Moment hierarchy for the transverse-field Ising antiferromagnet on the J₁–J₂–J₃ square lattice, J = (1, 0.8, 0.5), h = 3.5

Spins 1/2 with Pauli matrices X, Y, Z sit on the infinite J₁–J₂–J₃ square lattice. Its 2D cell has one site (A), and A(1,0) is A shifted by (1,0) cells. Each cell's six bonds form three symmetry classes:
class 1, J₁ = 1: A–A(1,0), A–A(0,1) (first neighbours, making a connected net)
class 2, J₂ = 0.8: A–A(1,1), A–A(1,−1) (second neighbours, making separate nets)
class 3, J₃ = 0.5: A–A(2,0), A–A(0,2) (third neighbours, making separate nets)
H = Σ J ZᵢZⱼ − h Σ Xᵢ counts each bond once, with h = 3.5. Bound the ground-state energy per site, e.

Bounds and proved ranges are rounded outwards (lower ends down, upper ends up). Gaps and percentages come from the printed numbers.

Let z₁, z₂, z₃ be the means of ⟨ZZ⟩ over each class and x that of ⟨X⟩ over the sites. Then e = 2z₁ + 1.6 z₂ + z₃ − 3.5 x. A site's X term anticommutes with its half of its bonds, of norm 4.6. Their squares add, so e ≥ −√(3.5² + 4.6²) ≥ −5.7802.

Any state bounds e from above. These repeat a unit along the given cell vectors, perhaps with commuting or disjoint gates on top, so that interval arithmetic can evaluate them on the infinite lattice.
optimized unit | repeated by | e ≤
one unentangled spin | (1,0) (0,1) | −3.5 + 10⁻⁶
one spin with 6 commuting gates exp(−iθSᶻSᶻ), one a bond, in local axes | (1,0) (0,1) | −3.6677
one 16-site cluster | (4,0) (1,4) | −3.6257
one 16-site cluster joined by three 4-site gates | (4,0) (1,4) | −3.6569

The matrix ⟨P†Q⟩ over any list of operators is positive semidefinite in every state. A ground state averaged over symmetries keeps its energy, so entries can be equated under translations and 8 point operations, and many vanish or coincide by spin symmetries and time reversal. Optimizing over the remaining entries, or moments, is a semidefinite program, whose dual certificate is verified in interval arithmetic. The list is centred on A, with 1 included, and reach is the sum of an operator's sites' distances from the centre, in bonds. For example, with A, A(1,0), A(1,1), A(2,0) as sites 0 to 3, the matrix's real part includes
P \ Q | Z₀ | Z₁ | Z₂ | Z₃ | iY₀
Z₀ | 1 | z₁ | z₂ | z₃ | x
Z₁ | z₁ | 1 | z₁ | z₁ | 0
Z₂ | z₂ | z₁ | 1 | z₂ | 0
Z₃ | z₃ | z₁ | z₂ | 1 | 0
iY₀ | x | 0 | 0 | 0 | 1

rung | operators added (how many) | moments | e ≥ | relative gap to −3.6677 | uncertified z₁, z₂, z₃, x | seconds
1 | X, Y, Z to reach 1 (39); H's own bond strings to reach 1 (12) | 42 | −3.7225 | 1.5% | −0.10, −0.08, −0.09, 0.95 | <0.1
2 | X, Y, Z to reach 2 (123); H's own bond strings to reach 2 (42) | 178 | −3.6872 | 0.53% | −0.09, −0.07, −0.06, 0.96 | 0.2
3 | other Pauli strings on bonds to reach 2 (336) | 1203 | −3.6828 | 0.41% | −0.08, −0.06, −0.05, 0.96 | 4
4 | X, Y, Z to reach 4 (435); H's own bond strings to reach 4 (178) | 2704 | −3.6813 | 0.37% | −0.08, −0.06, −0.05, 0.96 | 29

Starting from rung 3's −3.6828, each group of operators is either dropped or extended by one shell, and the extensions' gains were used to choose rung 4:
operators | e ≥ if dropped | next reach (how many) | moments | e ≥ if extended
X, Y, Z | −3.7198 | 3 (255) | 1584 | −3.6814
H's own bond strings | −3.6828 | 3 (114) | 1544 | −3.6828
other Pauli strings on bonds | −3.6872 | not run | – | –
Dropping X, Y, Z costs most, 0.037 or 245% of that rung's gap. Of the extensions that were run, that of X, Y, Z gains most, 0.0014 or 9.3% of that rung's gap.

Rung 4 raises the −5.7802 found by hand to −3.6813, with a separate certificate that isn't printed. So −3.6813 ≤ e ≤ −3.6677, which is 0.1677 to 0.1813 below the unentangled state's −3.5. Diagonalizing 16 sites with periods (3,2) (2,−4) gives an uncertified −3.6648, which the upper bound rules out for the infinite lattice. Minimizing and maximizing a mean under rung 3 and e ≤ −3.6677 bounds it too.
symmetry-averaged mean | rung 4, uncertified | best trial state | proved range
z₁ | −0.083 | −0.074 | −0.120 to −0.046
z₂ | −0.062 | −0.056 | −0.109 to −0.020
z₃ | −0.049 | −0.035 | not run
x | 0.962 | 0.970 | 0.933 to 0.981
ZZ on A–A(2,1) (2 steps) | 0.031 | not run | −0.001 to 0.068
ZZ on A–A(2,2) (2 steps) | 0.008 | not run | −0.052 to 0.082
ZZ on A–A(3,2) (3 steps) | −0.011 | not run | −0.072 to 0.034
ZZ on A–A(4,1) (3 steps) | −0.005 | not run | not run
ZZ on A–A(4,3) (4 steps) | 0.004 | not run | not run

At other values of h, rung 3 and a state with commuting gates, its repeating unit and angles chosen afresh for each row, give these bounds, beside the rung's uncertified means:
h | e ≥ | e ≤ | relative gap | z₁ | z₂ | z₃ | x | ZZ on A–A(2,1)
0.5 | −1.2357 | −1.1337 | 9.0% | −0.23 | −0.13 | −0.38 | 0.37 | 0.28
1.5 | −1.8465 | −1.7660 | 4.6% | −0.15 | −0.07 | −0.23 | 0.80 | 0.12
2.5 | −2.7342 | −2.7049 | 1.1% | −0.10 | −0.08 | −0.08 | 0.93 | 0.05
4.5 | −4.6512 | −4.6421 | 0.20% | −0.07 | −0.05 | −0.04 | 0.97 | 0.02
5.5 | −5.6293 | −5.6234 | 0.10% | −0.06 | −0.05 | −0.03 | 0.98 | 0.02
7.5 | −7.6007 | −7.5977 | 0.039% | −0.05 | −0.04 | −0.03 | 0.99 | 0.01